Temple's inequality for the three-state quantum Potts model on an open chain of three sites

The bonds ⟨ij⟩ are 1–2, 2–3. Each site has one of three colours. A bond with equal colours has energy J, and each change of one site's colour has amplitude −h. Enclose the lowest eigenvalue E₀ for
  (a) J = 3; h = 2
  (b) J = −2; h = 3 on site 2 and 2 elsewhere

Bounds on energies and overlaps are rounded outwards (lower ones down, upper ones up). Percentages come from the rounded numbers as printed.

(a) No off-diagonal element is positive, so by Perron–Frobenius some ground state is nonnegative and has every symmetry. Up to the site permutation (1 3), and renaming the colours, the amplitudes (with their weights) are ψ₁ on AAA (3), ψ₂ on AAB (12), ψ₃ on ABA (6), ψ₄ on ABC (6). The weight w counts the configurations that share an amplitude. H is symmetric for the squared norm Σ wψ², and ⟨H⟩ = Σ wψ(Hψ)/Σ wψ². On the amplitudes, H acts as
  (Hψ)₁ = 6ψ₁ − 8ψ₂ − 4ψ₃
  (Hψ)₂ = −2ψ₁ − ψ₂ − 2ψ₃ − 4ψ₄
  (Hψ)₃ = −2ψ₁ − 4ψ₂ − 2ψ₃ − 4ψ₄
  (Hψ)₄ = −8ψ₂ − 4ψ₃

Delete row and column 2. What is left maps (1, 3, 2) to (−6, −16, −12), so none of its levels is below the smallest entry-by-entry ratio of the second vector to the first (Barta). By interlacing, the second level of these equations is at least β = −6. Then ⟨(H − E₀)(H − β)⟩ ≥ 0 gives E₀ ≥ ⟨H⟩ − σ²/(β − ⟨H⟩), for a state of variance σ² with ⟨H⟩ < β (Temple), while E₀ ≤ ⟨H⟩.

ψ = (3, 3, 4, 4) has Hψ = (−22, −33, −42, −40), and
  ⟨ψ|ψ⟩ = 27 + 108 + 96 + 96 = 327
  ⟨ψ|Hψ⟩ = −198 − 1188 − 1008 − 960 = −3354
  ⟨Hψ|Hψ⟩ = 1452 + 13068 + 10584 + 9600 = 34704
So ⟨H⟩ = −3354/327 = −1118/109 ≤ −10.2568 and σ² = 34704/327 − (3354/327)² ≈ 0.9248. In terms of the three sums, Temple's bound is (β⟨ψ|Hψ⟩ − ⟨Hψ|Hψ⟩)/(β⟨ψ|ψ⟩ − ⟨ψ|Hψ⟩), so E₀ ≥ [−6·(−3354) − 34704]/[−6·327 + 3354] = −1215/116 ≥ −10.4742.

ψ = (9, 11, 14, 14) has Hψ = (−90, −113, −146, −144), and
  ⟨ψ|ψ⟩ = 243 + 1452 + 1176 + 1176 = 4047
  ⟨ψ|Hψ⟩ = −2430 − 14916 − 12264 − 12096 = −41706
  ⟨Hψ|Hψ⟩ = 24300 + 153228 + 127896 + 124416 = 429840
So ⟨H⟩ = −41706/4047 ≤ −10.3054 and σ² = 429840/4047 − (41706/4047)² ≈ 0.0105. Then E₀ ≥ [−6·(−41706) − 429840]/[−6·4047 + 41706] = −4989/484 ≥ −10.3079. This state's squared overlap with the ground state is at least (β − ⟨H⟩)/(β − E₀) (Eckart), and so by the lower bound at least 0.999.

Hence −10.3079 ≤ E₀ ≤ −10.3054, a gap of 0.024% of the trial energy's depth below the best unsymmetrized configuration (at 0). Numerically (uncertified) E₀ ≈ −10.30615, so the lower bound has 70% of the slack.

(b) Now
  (Hψ)₁ = −4ψ₁ − 8ψ₂ − 6ψ₃
  (Hψ)₂ = −2ψ₁ − 7ψ₂ − 2ψ₃ − 5ψ₄
  (Hψ)₃ = −3ψ₁ − 4ψ₂ − 3ψ₃ − 4ψ₄
  (Hψ)₄ = −10ψ₂ − 4ψ₃

Delete row and column 2. What is left maps (5, 4, 2) to (−44, −35, −16), so β = −44/5.

ψ = (4, 3, 3, 3) has Hψ = (−58, −50, −45, −42), and
  ⟨ψ|ψ⟩ = 48 + 108 + 54 + 54 = 264
  ⟨ψ|Hψ⟩ = −696 − 1800 − 810 − 756 = −4062
  ⟨Hψ|Hψ⟩ = 10092 + 30000 + 12150 + 10584 = 62826
So ⟨H⟩ = −4062/264 = −677/44 ≤ −15.3863 and σ² = 62826/264 − (4062/264)² ≈ 1.2371. Then E₀ ≥ [−(44/5)·(−4062) − 62826]/[−(44/5)·264 + 4062] ≥ −15.5742.

ψ = (9, 8, 7, 7) has Hψ = (−142, −123, −108, −108), and
  ⟨ψ|ψ⟩ = 243 + 768 + 294 + 294 = 1599
  ⟨ψ|Hψ⟩ = −3834 − 11808 − 4536 − 4536 = −24714
  ⟨Hψ|Hψ⟩ = 60492 + 181548 + 69984 + 69984 = 382008
So ⟨H⟩ = −24714/1599 = −8238/533 ≤ −15.4559 and σ² = 382008/1599 − (24714/1599)² ≈ 0.0192. Then E₀ ≥ [−(44/5)·(−24714) − 382008]/[−(44/5)·1599 + 24714] ≥ −15.4588. This state's squared overlap with the ground state is at least 0.999.

Hence −15.4588 ≤ E₀ ≤ −15.4559, a gap of 0.025% of the trial energy's depth below the best unsymmetrized configuration (at −4). Numerically E₀ ≈ −15.45738, so the upper bound has 51% of the slack.